(s + p)⊗t₁ᵤ pseudo-Jahn–Teller model with a state-dependent frequency and anharmonicity: bounds on ⟨σz⟩

A level |s⟩ (σz = −1) and three degenerate levels |i⟩ (σz = +1) are mixed by three degenerate vibrations aᵢ. Their number of quanta, N = Σaᵢ†aᵢ, has no cut-off, and in units of one quantum
H = N + 0.1σz + 0.25σzN + 0.2N(N − 1) + 0.2Σᵢ(|s⟩⟨i| + |i⟩⟨s|)(aᵢ + aᵢ†).
Enclose ⟨σz⟩ in the lowest of the states that H connects to |s⟩ with no quanta.

Bounds are rounded outwards (lower ones down, upper ones up), and pivots are rounded down. Widths come from the printed numbers.

Rotations and reflections leave one state for each N: (Σaᵢ†²)ʲ on the starting state for N = 2j, and Σaᵢ†|i⟩⟨s| on that for N = 2j+1. Raising an |s⟩ state gives Σaᵢaᵢ† = N + 3 as the squared norm, and lowering it gives N. In this chain d(n) = ⟨n|H|n⟩ and β(n) = ⟨n−1|H|n⟩², counting sites from 0.
d(2j) = 2j − 0.1 − 0.25(2j) + 0.2(2j)(2j−1) = 0.8j² + 1.1j − 0.1, β(2j) = 0.04(2j).
d(2j+1) = (2j+1) + 0.1 + 0.25(2j+1) + 0.2(2j+1)(2j) = 0.8j² + 2.9j + 1.35, β(2j+1) = 0.04(2j+3).
Thus d = −0.1, 1.35, 1.8, 5.05, 5.3, 10.35, 10.4, 17.25, … and β = 0, 0.12, 0.08, 0.2, 0.16, 0.28, 0.24, 0.36, ….

The lowest state is a trial state for H + εσz, whose lowest level therefore obeys E(ε) ≤ E(0) + ε⟨σz⟩. So E(0) is needed from above, and E(±ε) from below. The state ψ = (100, −23, 3) has Σψ² = 10538 and Σdψ² = −1000 + 714.15 + 16.2 = −269.65, and the links subtract 2(2300√0.12 + 69√0.08) ≥ 1632.5, so ⟨H⟩ ≤ (−269.65 − 1632.5)/10538 ≤ −0.1805. Its own value of σz, (−10000 + 529 − 9)/10538 ≈ −0.900, is no bound.

For ε = 0.05, d(2j) = 0.8j² + 1.1j − 0.15 and d(2j+1) = 0.8j² + 2.9j + 1.4. For any weight q > 0, a link can lower the energy by at most qψ(n)² + (β/q)ψ(n−1)², by a completed square. So H ≥ diag R, with R(n) = d(n) − q(n) − β(n+1)/q(n+1) and q(0) = 0. The weights q(2j) = 0.8(2j) and q(2j+1) = 0.8(2j+3) give
R(2j) = 0.8j² + 1.1j − 0.15 − 0.8(2j) − 0.05 = 0.8j² − 0.5j − 0.2,
R(2j+1) = 0.8j² + 2.9j + 1.4 − 0.8(2j+3) − 0.05 = 0.8j² + 1.3j − 1.05.
Beyond site 3, R(n) ≥ R(4) = 2 ≥ x = −0.2259, so there the pivots of H − x, eliminated inwards by p(n) = d(n) − x − β(n+1)/p(n+1), are at least q(n). From q(4) = 3.2, rounding down:
p(3): 5.3259 − 0.16/3.2 → 5.2759
p(2): 1.9759 − 0.2/5.2759 → 1.9379
p(1): 1.6259 − 0.08/1.9379 → 1.5846
p(0): 0.0759 − 0.12/1.5846 → 0.0001
All are positive, so E(0.05) ≥ −0.2259.

For ε = −0.05, d(2j) = 0.8j² + 1.1j − 0.05 and d(2j+1) = 0.8j² + 2.9j + 1.3. The same q gives R(2j) = 0.8j² − 0.5j − 0.1 and R(2j+1) = 0.8j² + 1.3j − 1.15. Beyond site 3, R(n) ≥ R(4) = 2.1 ≥ x = −0.1362, and from q(4) = 3.2:
p(3): 5.1362 − 0.16/3.2 → 5.0862
p(2): 1.9862 − 0.2/5.0862 → 1.9468
p(1): 1.4362 − 0.08/1.9468 → 1.3951
p(0): 0.0862 − 0.12/1.3951 → 0.0001
So E(−0.05) ≥ −0.1362.

Hence ⟨σz⟩ ≥ (−0.2259 + 0.1805)/0.05 = −0.908 and ⟨σz⟩ ≤ (−0.1805 + 0.1362)/0.05 = −0.886. With more digits in the energies:
last site kept | ε | lower | upper | width/range of σz
1 | ±0.1 | −0.933 | −0.856 | 0.039
1 | ±0.01 | −1.15 | −0.64 | 0.26
1 | ±0.001 | −3.42 | 1.63 | 2.5
3 | ±0.1 | −0.909 | −0.883 | 0.013
3 | ±0.01 | −0.8988 | −0.8961 | 0.0014
3 | ±0.001 | −0.8980 | −0.8969 | 5.5e-4
5 | ±0.1 | −0.909 | −0.883 | 0.013
5 | ±0.01 | −0.8987 | −0.8962 | 0.0013
5 | ±0.001 | −0.89758 | −0.89733 | 1.3e-4

The curvature −E″(0) ≈ 0.25 adds about 0.25|ε| to the width at small ε, while errors in the energies are divided by |ε|. From the row with last site 5 and ε = ±0.001, −0.89758 ≤ ⟨σz⟩ ≤ −0.89733.